Handy–Bessis bounds for a superconducting island with Josephson energy −6 cos φ − 6 sin 2φ + 6 cos 3φ

A superconducting island has H = 4n² + V in units of its charging energy e²/2C, with V = −6 cos φ − 6 sin 2φ + 6 cos 3φ. The phase φ has period 2π, and n = −i d/dφ counts Cooper pairs, with no cut-off. V has a local minimum of −15.0 at φ ≈ 0.904; a local minimum of −3.81 at φ ≈ −1.07; a local minimum of −1.45 at φ ≈ −2.90; a local maximum of 1.45 at φ ≈ −0.244; a local maximum of 3.81 at φ ≈ −2.07; a local maximum of 15.0 at φ ≈ 2.24. Bound the lowest level, E₀.

Bounds, including derived ones, are rounded outwards (lower ones down, upper ones up). Widths come from the printed numbers.

The lowest state has no node, so cₜ = ∫ψ cos tφ dφ and sₜ = ∫ψ sin tφ dφ are the moments of a positive measure. For a test function h, (H − E)h = R with
  R = −4h″ + (−6 cos φ − 6 sin 2φ + 6 cos 3φ − E)h.
At E = E₀, ∫Rψ dφ = 0. Taking h = cos tφ and sin tφ gives
  3cₜ₊₃ − 3cₜ₊₁ + [4t² − E]cₜ − 3cₜ₋₁ + 3cₜ₋₃ − 3sₜ₊₂ + 3sₜ₋₂ = 0
  3cₜ₊₂ − 3cₜ₋₂ + 3sₜ₊₃ − 3sₜ₊₁ + [4t² − E]sₜ − 3sₜ₋₁ + 3sₜ₋₃ = 0
With c₀ = 1, in terms of E, c₁, s₁, c₂, s₂ and s₃,
  c₃ = (E + 6c₁ + 6s₂)/6
  s₄ = (−E − 8s₁ + 2Es₁ + 6s₂)/6
  c₄ = (3 − 4c₁ + Ec₁ + 3s₁ + 3s₃)/3
  s₅ = (4c₁ − Ec₁ + 3s₁ − 16s₂ + Es₂)/3
  c₅ = (3c₁ − 4s₁ + Es₁ − 16c₂ + Ec₂ + 6s₂)/3

Their Toeplitz matrix must be positive. Where that fails, some h has R > 0, which the integral above forbids at E₀. At E = −8,
  h = 6.1 − cos φ + cos 2φ + 2 sin 2φ − cos 3φ
  h″ = cos φ − 4 cos 2φ − 8 sin 2φ + 9 cos 3φ
  R = 42.8 − 48.6 cos φ − 12 sin φ + 27 cos 2φ + 11.4 sin 2φ − 10.4 cos 3φ − 3 sin 3φ + 6 cos 4φ − 3 sin 4φ + 3 cos 5φ + 9 sin 5φ − 3 cos 6φ
R is positive, with minimum 0.81 at φ ≈ 0.878. As h > 0 too, the local energy E + R/h exceeds E, and E₀ > −8 (Barta).
The table has the best bounds found as more moments are used, each with an exactly checked h. Diagonalization guides the search for E. The interval's width is relative to the first excitation energy, E₁ − E₀ ≈ 7.22.

moments up to | matrix size | E₀ | width | seconds
harmonic 4 | 5 | [−13.3, 3.5] | 2.3 | 0.04
harmonic 6 | 7 | [−7.4, 0.5] | 1.1 | 0.05
harmonic 8 | 9 | [−5.54, −4.61] | 0.13 | 0.07
harmonic 10 | 11 | [−5.136, −5.058] | 0.011 | 0.1
harmonic 12 | 13 | [−5.0999, −5.0952] | 6.5×10⁻⁴ | 0.1
harmonic 14 | 15 | [−5.09767, −5.09746] | 2.9×10⁻⁵ | 0.2
harmonic 16 | 17 | [−5.0975671, −5.0975602] | 9.6×10⁻⁷ | 0.2
harmonic 20 | 21 | [−5.09756368, −5.09756367] | 1.4×10⁻⁹ | 0.5

Perturbation theory about the free island multiplies its lowest state by 1 + h₁ + h₂ + …, with
  h₁ = (36 cos φ + 9 sin 2φ − 4 cos 3φ)/24
  h₂ = (208800 sin φ − 3600 cos 2φ + 18000 sin 3φ − 11025 cos 4φ − 1872 sin 5φ + 400 cos 6φ)/115200
Its energy term vanishes at orders 3 and 5. Its partial sums, of the terms as rounded, compare with the best bounds on E₀ as follows.

order | energy term | sum | (sum − nearer bound)/(E₁ − E₀)
0 and 1 | 0 | 0 | 0.71
2 | −6.125 | −6.125 | −0.14
4 | ≈ 0.082 | −6.043 | −0.13
6 | ≈ 5.660 | −0.383 | 0.65

Let E* be the lowest level for V = −6 cos φ − 6 sin 2φ + 3 cos 3φ. With test functions h,
  R = −4h″ + (−6 cos φ − 6 sin 2φ + 3 cos 3φ − E)h
  1.5cₜ₊₃ − 3cₜ₊₁ + [4t² − E]cₜ − 3cₜ₋₁ + 1.5cₜ₋₃ − 3sₜ₊₂ + 3sₜ₋₂ = 0
  3cₜ₊₂ − 3cₜ₋₂ + 1.5sₜ₊₃ − 3sₜ₊₁ + [4t² − E]sₜ − 3sₜ₋₁ + 1.5sₜ₋₃ = 0
  c₃ = (E + 6c₁ + 6s₂)/3
  s₄ = (−2E − 6c₁ − 8s₁ + 2Es₁ − 3s₂)/3
  c₄ = (6 − 8c₁ + 2Ec₁ + 6s₁ + 3c₂ + 6s₃)/3
At E = −6.6,
  h = 11 + 4 cos φ + 3 sin 2φ − cos 3φ + sin 3φ
  h″ = −4 cos φ − 12 sin 2φ + 9 cos 3φ − 9 sin 3φ
  R = 50.1 − 26.6 cos φ − 28.5 sin φ − 3 cos 2φ − 1.2 sin 2φ − 9.6 cos 3φ + 21.6 sin 3φ + 18 cos 4φ − 3 sin 4φ + 3 cos 5φ + 7.5 sin 5φ − 1.5 cos 6φ + 1.5 sin 6φ
R is positive, with minimum 3.6 at φ ≈ 0.871. Also h > 0, so E* > −6.6.
At E = −1.8,
  h = −4.3 − 9 cos φ − 7 sin φ − 0.7 cos 2φ − 3 sin 2φ + cos 3φ − sin 3φ
  h″ = 9 cos φ + 7 sin φ + 2.8 cos 2φ + 12 sin 2φ − 9 cos 3φ + 9 sin 3φ
  R = 29.76 − 1.35 cos φ + 2.9 sin φ − 1.96 cos 2φ + 6.9 sin 2φ + 6 cos 3φ − 1.8 sin 3φ − 25.5 cos 4φ − 5.4 sin 4φ − 4.05 cos 5φ − 7.5 sin 5φ + 1.5 cos 6φ − 1.5 sin 6φ
R is positive, with minimum 0.75 at φ ≈ −1.37. Here h changes sign at φ ≈ −1.17 and 2.34. Kept only where h < 0, so that hR < 0, the test function is a trial state of energy below E, so E* < −1.8.
Moments up to harmonic 20 put E* in [−4.49953076, −4.49953075], and E* − E₀ in [0.59803291, 0.59803293].